Testing a bound from the variance for a hindered plane rotor

(a) A plane rotor has H = −d²/dθ² + V with V = −(1/2) cos θ − (1/2) cos 2θ − (1/10) cos 3θ, on 2π-periodic functions and in units of its rotational constant. E₀ is its lowest energy among states odd in θ. Writing ψ = f(θ) sin θ turns H into −∇² + V on f, where ∇²f = f″ + 2f′ cot θ, with weight sin²θ, and V gains the constant 1. With c = cos θ ∈ [−1, 1] and the constant 1 included, V = −2c³/5 − c² − c/5 + 3/2. The state f = 1 + c has mean energy η and variance σ². Let C = η − σ²/3, which is Temple's formula with the free problem's first spacing. Prove or refute the claim E₀ ≥ C.
(b) As in (a), with V = −(1/2) cos θ − cos 2θ − (1/10) cos 3θ (which becomes −2c³/5 − 2c² − c/5 + 2).

Bounds are rounded outwards (lower ones down, upper ones up), energy variances are rounded up, and in the proof C is rounded towards E₀. Gaps and percentages come from the rounded numbers as printed.

(a) For f = 1 + c, (H − 2)f = −2c⁴/5 − 7c³/5 − 6c²/5 + 23c/10 − 1/2. Averaging over the normalized measure, ⟨cⁿ⁺²⟩/⟨cⁿ⟩ = (n + 1)/(n + 4) and odd moments vanish, so ⟨c²⟩ = 1/4, ⟨c⁴⟩ = 1/8, ⟨c⁶⟩ = 5/64 and ⟨c⁸⟩ = 7/128. Then
  ‖f‖² = ⟨c² + 2c + 1⟩ = 1/4 + 1 = 5/4
  (f, (H − 2)f) = ⟨−2c⁵/5 − 9c⁴/5 − 13c³/5 + 11c²/10 + 9c/5 − 1/2⟩ = −9/40 + 11/40 − 1/2 = −9/20
  ‖(H − 2)f‖² = ⟨4c⁸/25 + 28c⁷/25 + 73c⁶/25 + 38c⁵/25 − 23c⁴/5 − 103c³/25 + 649c²/100 − 23c/10 + 1/4⟩ = 7/800 + 73/320 − 23/40 + 649/400 + 1/4 = 491/320
so η = 2 + (−9/20)/(5/4) = 41/25 and σ² = (491/320)/(5/4) − (9/25)² < 1.1. Exactly, σ² = 10979/10000, so C = 41/25 − (10979/10000)/3 = 38221/30000 > 1.274. Temple's inequality would need a proof that the rest of the spectrum in this sector lies above 41/25 + 3 = 116/25.

Take f = 1 + c/4, so that f′ = −(1/4) sin θ. Averaging over the normalized measure, ⟨cⁿ⁺²⟩/⟨cⁿ⟩ = (n + 1)/(n + 4) and odd moments vanish, so ⟨c²⟩ = 1/4 and ⟨c⁴⟩ = 1/8. Then
  norm = ⟨c²/16 + c/2 + 1⟩ = 1/64 + 1 = 65/64
  kinetic = ⟨−c²/16 + 1/16⟩ = −1/64 + 1/16 = 3/64
  potential = ⟨−c⁵/40 − 21c⁴/80 − 73c³/80 − 161c²/160 + 11c/20 + 3/2⟩ = −21/640 − 161/640 + 3/2 = 389/320
and E₀ ≤ (3/64 + 389/320)/(65/64) = 404/325 < 1.244. That is less than C, so the claim is false.

A valid lower bound. For real W(θ), integrating ‖f′ + Wf‖² by parts gives H = A†A + U, with A = d/dθ + W and U = V + div W − W², where div W = W′ + 2W cot θ. As A†A ≥ 0, E₀ ≥ inf U, and a number lies under U if the difference can be written with no negative term. With W = ac sin θ, U = a²c⁴ − 2c³/5 + (−a² + 4a − 1)c² − c/5 + 3/2 − a, and inf U is largest near a = 0.393. For W = (2c/5) sin θ,
  div W = 8c²/5 − 2/5 and W² = 4c²/25 − 4c⁴/25
  U = 4c⁴/25 − 2c³/5 + 11c²/25 − c/5 + 11/10
  U − 21/20 = 4c⁴/25 − 2c³/5 + 11c²/25 − c/5 + 1/20 = (1/5)(c − 1/2)² + c²(1 − c)(6/25 − 4c/25) ≥ 0
so E₀ ≥ 21/20 = 1.05.

So 1.050 ≤ E₀ ≤ 1.244, a gap of 8.3% of the height above the bottom of the well (2.33). Numerically (uncertified) E₀ ≈ 1.2259. On the same scale the lower bound misses it by 7.5%, and the upper by 0.78%. C ≈ 1.2740 lies above the numerical E₀ by 2.1% of that scale. The next level in this sector is near 4.00, against η ≈ 1.64.

(b) For f = 1 + c, (H − 2)f = −2c⁴/5 − 12c³/5 − 11c²/5 + 14c/5. Averaging over the normalized measure, ⟨cⁿ⁺²⟩/⟨cⁿ⟩ = (n + 1)/(n + 4) and odd moments vanish, so ⟨c²⟩ = 1/4, ⟨c⁴⟩ = 1/8, ⟨c⁶⟩ = 5/64 and ⟨c⁸⟩ = 7/128. Then
  ‖f‖² = ⟨c² + 2c + 1⟩ = 1/4 + 1 = 5/4
  (f, (H − 2)f) = ⟨−2c⁵/5 − 14c⁴/5 − 23c³/5 + 3c²/5 + 14c/5⟩ = −7/20 + 3/20 = −1/5
  ‖(H − 2)f‖² = ⟨4c⁸/25 + 48c⁷/25 + 188c⁶/25 + 208c⁵/25 − 43c⁴/5 − 308c³/25 + 196c²/25⟩ = 7/800 + 47/80 − 43/40 + 49/25 = 237/160
so η = 2 + (−1/5)/(5/4) = 46/25 and σ² = (237/160)/(5/4) − (4/25)² = 5797/5000. So C = 46/25 − (5797/5000)/3 = 21803/15000 > 1.4535. Temple's inequality would need a proof that the rest of the spectrum in this sector lies above 46/25 + 3 = 121/25.

Take f = 1 + c/6 + c²/3, so that f′ = (−2c/3 − 1/6) sin θ. Averaging over the normalized measure, ⟨cⁿ⁺²⟩/⟨cⁿ⟩ = (n + 1)/(n + 4) and odd moments vanish, so ⟨c²⟩ = 1/4, ⟨c⁴⟩ = 1/8 and ⟨c⁶⟩ = 5/64. Then
  norm = ⟨c⁴/9 + c³/9 + 25c²/36 + c/3 + 1⟩ = 1/72 + 25/144 + 1 = 19/16
  kinetic = ⟨−4c⁴/9 − 2c³/9 + 5c²/12 + 2c/9 + 1/36⟩ = −1/18 + 5/48 + 1/36 = 11/144
  potential = ⟨−2c⁷/45 − 4c⁶/15 − 47c⁵/90 − 119c⁴/90 − 59c³/60 − 61c²/90 + 7c/15 + 2⟩ = −1/48 − 119/720 − 61/360 + 2 = 74/45
and E₀ ≤ (11/144 + 74/45)/(19/16) = 413/285 < 1.4492. That is less than C, so the claim is false.

A valid lower bound. With W = (bc + a) sin θ, U = b²c⁴ + (2ab − 2/5)c³ + (a² − b² + 4b − 2)c² + (−2ab + 3a − 1/5)c − a² − b + 2, and inf U is largest near a = 0.140 and b = 0.542. For W = (11c/20 + 11/80) sin θ,
  div W = 11c²/5 + 33c/80 − 11/20 and W² = −121c⁴/400 − 121c³/800 + 363c²/1280 + 121c/800 + 121/6400
  U = 121c⁴/400 − 199c³/800 − 107c²/1280 + 49c/800 + 9159/6400
  U − 141/100 = (121/400)(c² − 199c/484 − 1/4)² + 1599c²/96800 + (7/3200 − 3c/3200) ≥ 0
so E₀ ≥ 141/100 = 1.41.

So 1.4100 ≤ E₀ ≤ 1.4492, a gap of 1.3% of the height above the bottom of the well (3.05). Numerically (uncertified) E₀ ≈ 1.44756. On the same scale the lower bound misses it by 1.2%, and the upper by 0.054%. C ≈ 1.45353 lies above the numerical E₀ by 0.20% of that scale. The next level in this sector is near 3.99, against η ≈ 1.84.